Building a superpotential for a power plus a logarithm, one function at a time

In the continuum in three dimensions, H = −∇² + V(r) (ħ = 1, mass ½), with V(r) = ln r − 15/r. Bound the lowest level E with ℓ = 0 and with ℓ = 1 by factorizing H. Errors are relative to the kinetic energy.

Bounds are rounded outwards (lower ones down, upper ones up). Errors come from the printed numbers, unless stated otherwise.

For ℓ = 0 and any φ(r), let A = d/dr − 1/r + φ. On reduced radial functions H = A†A + L, where L = V + φ′ + 2φ/r − φ², so E ≥ inf L (Barta), as A†A ≥ 0. If the solution of Au = 0 has a finite norm and energy, it gives the upper bound ⟨L⟩. Maximizing inf L is a convex problem. Of 27 candidate terms, each step adds the one that does best and can be rounded and proved in interval arithmetic, with near ties going to the shorter formula. A few of the others, picked by rank, are compared with it, using unrounded and uncertified optima. The tables give each step's bounds, L at a few radii, and the time to round and prove the lower bound. Errors are measured from the middle of the node count's interval.

1. Alone, a constant leaves an error of 0.42%. Using 1/(0.5 + r) instead would make it 54 times as large, and using e^(−2r) instead would make it 67 times as large. With φ = 7.57, L = 0.14/r − 57.3049 + ln r ≥ −58.28, tightest at r ≈ 0.14. Here u = r exp(−7.57r).
2. Adding e^(−5r) removes 93% of the error. That gain would be 99.7% as large with 1/(0.2 + r), 92% with r/√(0.04 + r²) and under 1% with 1/r. With φ = 7.601 − 0.0853e^(−5r), L = 0.202/r − 57.775201 + ln r − 0.1706e^(−5r)/r + 1.7232306e^(−5r) − 0.00727609e^(−10r) ≥ −58.057, tightest at r ≈ 0.064 and 0.23. Here u = r exp(−7.601r − 0.01706e^(−5r)).
3. Adding r e^(−20r) removes 58% of the error. That gain would be 79% as large with r e^(−100r²), 31% with 1/(0.5 + r) and under 1% with 1/r. With φ = 7.606 − 0.102e^(−5r) + 0.32r e^(−20r), L = 0.212/r − 57.851236 + ln r − 0.204e^(−5r)/r + 2.061624e^(−5r) − 0.010404e^(−10r) + 0.96e^(−20r) − 11.26784r e^(−20r) + 0.06528r e^(−25r) − 0.1024r²e^(−40r) ≥ −58.0471, tightest at r ≈ 0.090 and 0.28.

A validated node count gives −58.0400580 < E < −58.0400579, with a kinetic energy near 57.2.
step | lower | error | upper | error | L(0.02) | L(0.088) | L(0.18) | L(0.31) | L(0.6) | time
1 | −58.28 | 0.42% | −58.03965 | 0.00071% | −54.22 | −58.14 | −58.24 | −58.02 | −57.58 | 10 ms
2 | −58.057 | 0.030% | −58.040043 | 0.000026% | −57.752 | −58.052 | −58.054 | −58.046 | −57.878 | 60 ms
3 | −58.0471 | 0.012% | −58.0400511 | 0.000012% | −58.0425 | −58.0469 | −58.0416 | −58.0462 | −57.923 | 0.1 s

Refitting without one term multiplies the final unrounded error by 2900 (a constant), 12 (e^(−5r)) and 2.3 (r e^(−20r)). At step 2 the dual optimum (uncertified), the lowest-energy distribution that these terms can't rule out, puts probabilities 0.262 and 0.738 at r ≈ 0.0593 and 0.234. Its ⟨r⟩ ≈ 0.188 and ⟨V⟩ ≈ −115 compare with the true 0.198 and −115.

For ℓ = 1, L = V + φ′ + 4φ/r − φ².

1. Alone, a constant leaves an error of 0.80%. Using 1/(2 + r) instead would make it 14 times as large, and using e^(−0.5r) instead would make it 17 times as large. With φ = 3.88, L = 0.52/r − 15.0544 + ln r ≥ −14.71, tightest at r ≈ 0.52. Here u = r² exp(−3.88r).
2. Adding 1/(1 + r) removes 97% of the error. That gain would be 98% as large with e^(−r). With φ = 4.048 − 0.271/(1 + r), L = 1.192/r − 16.386304 + ln r − 1.084/(r(1 + r)) + 2.194016/(1 + r) + 0.197559/(1 + r)² ≥ −14.5924, tightest at r ≈ 0.78. Here u = r² (1 + r)^(0.271) exp(−4.048r).
3. Adding r e^(−5r) removes 81% of the error. That gain would be 49% as large with r/(0.04 + r²). With φ = 4.063 − 0.30007/(1 + r) + 0.1005r e^(−5r), L = 1.252/r − 16.507969 + ln r − 1.20028/(r(1 + r)) + 2.43836882/(1 + r) + 0.2100279951/(1 + r)² + 0.5025e^(−5r) − 1.319163r e^(−5r) + 0.06031407r e^(−5r)/(1 + r) − 0.01010025r²e^(−10r) ≥ −14.5899, tightest at r ≈ 0.15, 0.43 and 0.90.

A validated node count gives −14.5893175 < E < −14.5893174, with a kinetic energy near 15.0.
step | lower | error | upper | error | L(0.1) | L(0.36) | L(0.6) | L(0.93) | L(2) | time
1 | −14.71 | 0.80% | −14.58846 | 0.0057% | −12.16 | −14.63 | −14.70 | −14.57 | −14.10 | 8 ms
2 | −14.5924 | 0.021% | −14.5893148 | 0.000018% | −14.466 | −14.5908 | −14.5912 | −14.5913 | −14.5245 | 50 ms
3 | −14.5899 | 0.0039% | −14.58931693 | 3.5×10⁻⁶% | −14.58386 | −14.58976 | −14.58967 | −14.58988 | −14.5528 | 0.1 s

At step 3 the dual optimum (uncertified), the lowest-energy distribution that these terms can't rule out, puts probabilities 0.041, 0.486 and 0.473 at r ≈ 0.152, 0.428 and 0.893. Its ⟨r⟩ ≈ 0.637 and ⟨V⟩ ≈ −29.6 compare with the true 0.642 and −29.6.

These factorizations alone put the excitation energy between 43.4501 and 43.4578.